Free energy of a mixed-spin Heisenberg cluster of five sites

Quantum spins a, b, c, e of size 1 and d of size 1/2 have H = ΣJ S·S′ = 3 a·e + b·d + c·d + d·e. With ħ and Boltzmann's constant 1, bound F = −T ln Z at T = 2.

Bounds are rounded outwards (lower ones down, upper ones up), and the gaps between them come from the printed numbers.

There are 3⁴ × 2 = 162 states. With X = S(S + 1) = 2 and 3/4, the means mₙ of Hⁿ over them are m₁ = 0, m₂ = ΣJ²XX′/3 = (9×2² + 3×(3/4)×2)/3 = 27/2 and, with no triangles, m₃ = −ΣJ³XX′/6 = −(27×2² + 3×(3/4)×2)/6 = −75/4. Exact integer traces give the next ones as 2573/8, −18295/16, 1065991/96, −3868543/64.

Adding angular momenta, 3 a·e ≥ −6 and d·(b + c + e) ≥ −2, so H ≥ −8. Parallel spins give the ceiling 9/2.

Z/162 is the mean over the spectrum of φ(x) = exp(−(1/2)x), whose derivatives alternate in sign. A Gauss, Radau or Lobatto rule replaces the spectrum by a few weighted nodes with the same first K moments. It fixes none, one or both of those two ends as nodes, and the others are the roots of an orthogonal polynomial. By Hermite's remainder it overestimates Z if it has a node at −8, and otherwise underestimates it.
K = 2: Radau gives (27/155) φ(−8) + (128/155) φ(27/16) ≈ 9.511 + 0.355, so F ≥ −14.754.
   Radau gives (3/5) φ(−3) + (2/5) φ(9/2) ≈ 2.689 + 0.042, so F ≤ −12.184.
K = 3: Lobatto gives (234/2525) φ(−8) + 0.579465 φ(−19/15) + 0.3279 φ(9/2) ≈ 5.0598 + 1.0916 + 0.0346, so F ≥ −13.820.
   Gauss, from the roots of 18x² + 25x − 243, gives 0.4071 φ(−4.434) + 0.5929 φ(3.045) ≈ 3.737 + 0.129, so F ≤ −12.879.
K = 4: Radau, from the roots of 4254x² − 1345x − 45189, gives 0.051466 φ(−8) + 0.4342 φ(−3.105) + 0.51438 φ(3.421) ≈ 2.810 + 2.051 + 0.093, so F ≥ −13.376.
   Radau, from the roots of 78x² + 335x − 373, gives 0.2961 φ(−5.212) + 0.4533 φ(0.9175) + (340/1357) φ(9/2) ≈ 4.011 + 0.287 + 0.026, so F ≤ −13.103.
K = 5: Lobatto, from the roots of 34902x² + 65865x − 273347, gives 0.036581 φ(−8) + 0.36225 φ(−3.897) + 0.40195 φ(2.010) + 0.19922 φ(9/2) ≈ 1.997 + 2.542 + 0.147 + 0.021, so F ≥ −13.274.
   Gauss, from the roots of x³ + 3.914x² − 18.39x − 34.09, gives 0.1807 φ(−6.027) + 0.3666 φ(−1.546) + 0.4527 φ(3.659) ≈ 3.679 + 0.794 + 0.073, so F ≤ −13.203.
K = 6: Radau, from the roots of x³ + 0.74560x² − 17.386x − 0.43266, gives 0.02800 φ(−8) + 0.28418 φ(−4.5477) + 0.2897 φ(−0.02486) + 0.3981 φ(3.827) ≈ 1.529 + 2.761 + 0.293 + 0.059, so F ≥ −13.246.
   Radau, from the roots of x³ + 6.81381x² − 5.93426x − 47.9579, gives 0.112975 φ(−6.61491) + 0.3463 φ(−2.794) + 0.3770 φ(2.595) + 0.1637 φ(9/2) ≈ 3.0860 + 1.4001 + 0.1030 + 0.0173, so F ≤ −13.230.

Twenty traces took <0.01 s. Gaps are relative to −T ln 162 − F, which is 3.06 at the last row's midpoint.
K | F ≥ | F ≤ | gap
6 | −13.246 | −13.230 | 0.52%
7 | −13.2383 | −13.2353 | 0.098%
8 | −13.23684 | −13.23633 | 0.017%
9 | −13.236653 | −13.236576 | 0.0025%
10 | −13.236613 | −13.236602 | 0.00036%
11 | −13.2366057 | −13.2366046 | 3.6×10⁻⁵%
For the lower bound at K = 6, the bond-by-bond floor −9 gives −13.253, and the floor −7.62 from a certified diagonalization gives −13.243.

Lieb's coherent-state bounds put Z/162 between those of classical spins of lengths S and S + 1. On this tree they are products of sinh(u)/u over bonds, where u is |J|/T times the two lengths. The shorter spins have u = 3/2, 1/4 (×3) and the longer ones 6, 3/2 (×3), so −19.31 ≤ F ≤ −10.93.

The susceptibility has χT = tr M²e^(−H/T)/Z, with M = ΣSᶻ. The same rules bound that trace, on the spectrum weighted by M², and it is divided by the opposite bound on Z. The mean of M² over all states is ΣX/3 = 35/12, that of M²H is (2/9)ΣJXX′ = 11/3, and higher powers of H give 901/24, 2131/48, 214721/288, −154649/1728. With K = 12:
T | F ≥ | F ≤ | χT ≥ | χT ≤
8 | −41.574 | −41.573 | 2.461 | 2.462
4 | −22.070 | −22.069 | 2.073 | 2.074
2 | −13.237 | −13.236 | 1.600 | 1.601
1 | −9.677 | −9.676 | 1.233 | 1.234
1/2 | −8.433 | −8.424 | 1.09 | 1.14